Spectral gap of wires joined as an octahedron

The wires are AB, AC, AE, BF, CF, DE of length 1; AD, BC, BD, CE, DF, EF of length 2. The Hamiltonian is −d²/dx², with ψ continuous and outgoing slopes that add up to zero at each vertex, so λ₁ = 0. Bound the gap λ₂. Does an extra wire raise it or lower it?

Bounds are rounded outwards (lower ones down, upper ones up). Percentages and ratios come from the printed bounds.

The closed walk AEFDECFBDACBA uses every wire once, so the graph can be cut open into a ring of length 18: λ₂ ≥ π²/81 ≥ 0.121.

From above, take ψ linear on each wire, with A = 0, B = −2, C = −5, D = 7, E = 2, F = −2.

wire | ℓ | ∫ψ′² | ∫ψ | ∫ψ²
AB | 1 | 4 | −1 | 4/3
AC | 1 | 25 | −5/2 | 25/3
AD | 2 | 49/2 | 7 | 98/3
AE | 1 | 4 | 1 | 4/3
BC | 2 | 9/2 | −7 | 26
BD | 2 | 81/2 | 5 | 26
BF | 1 | 0 | −2 | 4
CE | 2 | 49/2 | −3 | 38/3
CF | 1 | 9 | −7/2 | 13
DE | 1 | 25 | 9/2 | 67/3
DF | 2 | 81/2 | 5 | 26
EF | 2 | 8 | 0 | 8/3
all | 18 | 419/2 | 7/2 | 529/3

With its mean removed, λ₂ ≤ (419/2)/(529/3 − (7/2)²/18) = 15084/12647 ≤ 1.193.

On all such functions, ∫ψ′² − 1.17∫ψ² has the diagonal (1.55, 0.66, 0.66, −0.23, 0.66, 0.66) and the off-diagonals −1.195 for ℓ = 1 and −0.89 for ℓ = 2. Of its pivots 1.55, −0.261, 12.3, 0.238, 1.21, 0.618, one is negative, so these functions' gap exceeds 1.17. The rest of a general ψ vanishes at the vertices, adds its energy without a cross term, and costs at least π²/4. By Cauchy–Schwarz, 1/λ₂ ≤ 1/1.17 + 4/π², so λ₂ ≥ 0.7936. Dividing the wires into equal elements, the same two arguments give:

length | nodes | lower | upper | width/upper | time
1 | 12 | 0.917 | 1.012 | 9.4% | 2 ms
1/2 | 30 | 0.931 | 0.955 | 2.5% | 3 ms
1/4 | 66 | 0.9350 | 0.9407 | 0.61% | 6 ms
1/8 | 138 | 0.9358 | 0.9373 | 0.16% | 20 ms

On a wire of length ℓ, a solution of energy k² is fixed by its end values, which allows an exact count. The number of levels below k² is Σ⌊kℓ/π⌋ plus the number of negative Gaussian pivots of the vertex matrix with diagonal Σ cot kℓ and off-diagonals −1/sin kℓ.

Here every kℓ is below π, so only the pivots count.

k | pivots, A to F | count
0.96751 | 1.69, −0.259, 14.3, 0.074, 1.20, 0.0030 | 1
0.96752 | 1.69, −0.259, 14.3, 0.074, 1.20, −0.00013 | 2

The count alone gives 0.936075 ≤ λ₂ ≤ 0.936095, and its lower bound is 7.7 times the first one.

An extra wire adds both a connection and some length. The same count is repeated for four of the 15 pairs of vertices, starting where the trial ψ differs most.

added | ℓ | trial ψ at its vertices | new λ₂ ≥ | new λ₂ ≤ | change of midpoint
CD | 1 | −5, 7 | 1.0966 | 1.0967 | +17%
CD | 3 | −5, 7 | 0.88750 | 0.88751 | −5.2%
CD | 8 | −5, 7 | 0.18954 | 0.18955 | −80%
CE | 1 | −5, 2 | 0.93514 | 0.93515 | −0.10%
CE | 3 | −5, 2 | 0.72015 | 0.72016 | −23%
CE | 8 | −5, 2 | 0.18506 | 0.18507 | −80%
EF | 1 | 2, −2 | 0.93797 | 0.93798 | +0.20%
EF | 3 | 2, −2 | 0.77460 | 0.77461 | −17%
EF | 8 | 2, −2 | 0.18657 | 0.18658 | −80%
AE | 1 | 0, 2 | 0.93706 | 0.93707 | +0.10%
AE | 3 | 0, 2 | 0.73666 | 0.73667 | −21%
AE | 8 | 0, 2 | 0.18288 | 0.18289 | −80%

Among these, the largest rise is 17%, for CD of length 1, and the largest fall is 80%, for AE of length 8.